Band minimum with Rashba spin–orbit coupling and a Zeeman term, in a rectangular lattice with plane group pm

A spin-½ particle in the infinite plane has H = p² + 0.3 p₁σy − 0.3 p₂σx + 0.05 σz + V, where p₁ and p₂ are the components of −i∇ along ∇x and across it (on the side of ∇y), and

V = −0.5 C₁ − 0.8 C₂ + 0.5 C₃
C₁ = cos y
C₂ = cos x cos y
C₃ = cos x sin y

The coordinates are the phases bᵢ·r of the cell's reciprocal basis, so ∇² = ∂x² + 2∂y², with energies in units of ħ²b₁²/2m. Reciprocal vectors G = (h, j) have integer entries, and |G|² = h² + 2j². Bound its least energy E₁ over all Bloch vectors. Γ is the point k = 0.

Bounds are rounded outwards (lower ones down, upper ones up), and squared distances are rounded up. Percentages come from the printed numbers.

Term by term V ≥ −(0.5×1 + 0.8×1 + 0.5×1) = −1.8, and subdividing the cell proves V ≥ v = −1.4. First bound E₀, the least energy of p² + V, whose eigenfunction is positive and so fully symmetric.

function | t = p² | mean square
f₁ = 1 | 0 | 1
f₂ = cos x | 1 | 1/2
f₃ = cos y | 2 | 1/2
f₄ = cos x cos y | 3 | 1/4
f₅ = cos x sin y | 3 | 1/4
f₆ = cos 2y | 8 | 1/2
f₇ = cos x cos 2y | 9 | 1/4
f₈ = cos x sin 2y | 9 | 1/4

C₁f₁ = f₃
C₂f₁ = f₄
C₃f₁ = f₅
Vf₁ = −0.5 f₃ − 0.8 f₄ + 0.5 f₅
C₁f₃ = (1/2) f₁ + (1/2) f₆
C₂f₃ = (1/2) f₂ + (1/2) f₇
C₃f₃ = (1/2) f₈
Vf₃ = −0.25 f₁ − 0.4 f₂ − 0.25 f₆ − 0.4 f₇ + 0.25 f₈

Orthogonal to f₁ and f₃, p² + V ≥ t + v ≥ 1 − 1.4 = −0.4. So E = −0.476 is a lower bound if the Schur complement of p² + V − E on f₁ and f₃ is nonnegative. Each other function lowers that by at most the product of its couplings over t + v − E, which leaves [[a, b], [b, c]], with
a = 0.476 − 0.2225/2.076 ≥ 0.3688
c = 1.238 − 0.08/0.076 − 0.03125/7.076 − 0.055625/8.076 ≥ 0.174
b = −0.25
As a > 0 and ac ≥ b², E₀ ≥ −0.476. From above, f₁ + u f₃ has energy (−0.5 u + u²)/(1 + 0.5 u²), and u = 0.24 gives E₀ ≤ −0.060. More functions give −0.14464 ≤ E₀ ≤ −0.14463.

Without V the least energy is min [p² − √(0.09 p² + 0.0025)] = −0.05, so E₁ ≥ −1.4500. Multiplying the minimizing spinor plane wave by that eigenfunction gives E₁ ≤ E₀ − 0.05 ≤ −0.1946. Completing squares, H = (p₁ + 0.15σy)² + (p₂ − 0.15σx)² − 0.045 + 0.05σz + V. A gauge field, even a matrix one, can't bring the kinetic energy below that of the spinor's modulus, so this diamagnetic inequality gives E₁ ≥ E₀ − 0.045 − 0.05 ≥ −0.2397. Or give a share s of p² to the spin terms and the rest to V, and add the two parts' least energies. These rows include the best of s = 0.1, 0.2, …, 0.9:

s | spin part ≥ | lattice part ≥ | E₁ ≥
0.1 | −0.2278 | −0.1625 | −0.3903
0.3 | −0.0834 | −0.2149 | −0.2983
0.5 | −0.0589 | −0.3102 | −0.3691

V's symmetries, with the spin turned to match and time reversed for each reflection, leave 1/2 of the zone, a quadrilateral with corners X = (1/2, 0), X′ = (−1/2, 0), S = (1/2, 1/2) and S′ = (−1/2, 1/2). Keep 86 spinor waves, and use H ≥ p² − 0.3 |p| − 1.45 on the rest, with |p| ≥ |G| − max |k|, in a Schur complement at energy 0.8, to get a lower matrix. Cut the domain into cells, and let μ be the lower matrix's least eigenvalue at k, which is at most the lowest band there. For any point c, μ − |k − c|² is concave in k, so its least value at the corners bounds the whole cell. With rounded entries, eight triangles give E₁ ≥ −0.2259:

corners | μ there | c | squared distance to c | least difference
(0, 0), X′, (−1/4, 1/8) | −0.2013, −0.1005, −0.1656 | (−0.15, 0) | 0.0225, 0.1225, 0.0413 | −0.2238
(0, 0), (−1/4, 1/8), (0, 1/4) | −0.2013, −0.1656, −0.1521 | (−0.04, 0.08) | 0.0144, 0.0482, 0.0594 | −0.2157
(0, 1/4), X′, S′ | −0.1521, −0.1005, 0.0657 | (−0.24, 0.17) | 0.0704, 0.1254, 0.2854 | −0.2259
(0, 1/4), S, S′ | −0.1521, 0.0657, 0.0657 | (0, 0.41) | 0.0512, 0.2662, 0.2662 | −0.2033
(1/4, 1/8), (0, 0), (0, 1/4) | −0.1660, −0.2013, −0.1521 | (0.04, 0.08) | 0.0482, 0.0144, 0.0594 | −0.2157
X, (0, 0), (1/4, 1/8) | −0.1005, −0.2013, −0.1660 | (0.15, 0) | 0.1225, 0.0225, 0.0413 | −0.2238
X, (1/2, 1/4), (0, 1/4) | −0.1005, −0.0432, −0.1521 | (0.22, 0.14) | 0.1176, 0.1026, 0.0726 | −0.2247
(1/2, 1/4), S, (0, 1/4) | −0.0432, 0.0657, −0.1521 | (0.14, 0.27) | 0.1304, 0.2354, 0.0204 | −0.1736

Ritz's value at Γ gives E₁ ≤ −0.201214. The slack is the distance to the best upper bound, as a share of E₀ − E₁ ≈ 0.0566. Now bisect the worst cell repeatedly, each half keeping its parent's bound if that is better. Here the corner values and distances aren't rounded.

method | E₁ ≥ | slack | time
diamagnetic | −0.2397 | 68% | –
sharing, s = 0.3 | −0.2983 | 172% | –
two triangles | −0.4062 | 362% | 15 ms
eight triangles | −0.2237 | 40% | 0.1 s
30 triangles | −0.2026 | 2.4% | 0.3 s
120 triangles | −0.201225 | 0.019% | 1.4 s

So −0.201225 ≤ E₁ ≤ −0.201214. The spin terms gain between 1.13 and 1.14 times what they do without V. At other couplings:

spin–orbit terms times | E₀ − E₁ | without V | a near-best k
0.5 | [0.0515, 0.0516] | 0.0500 | (0, 0)
1 | [0.0565, 0.0566] | 0.0500 | (0, 0)
1.5 | [0.0753, 0.0754] | 0.0630 | (0.19, 0)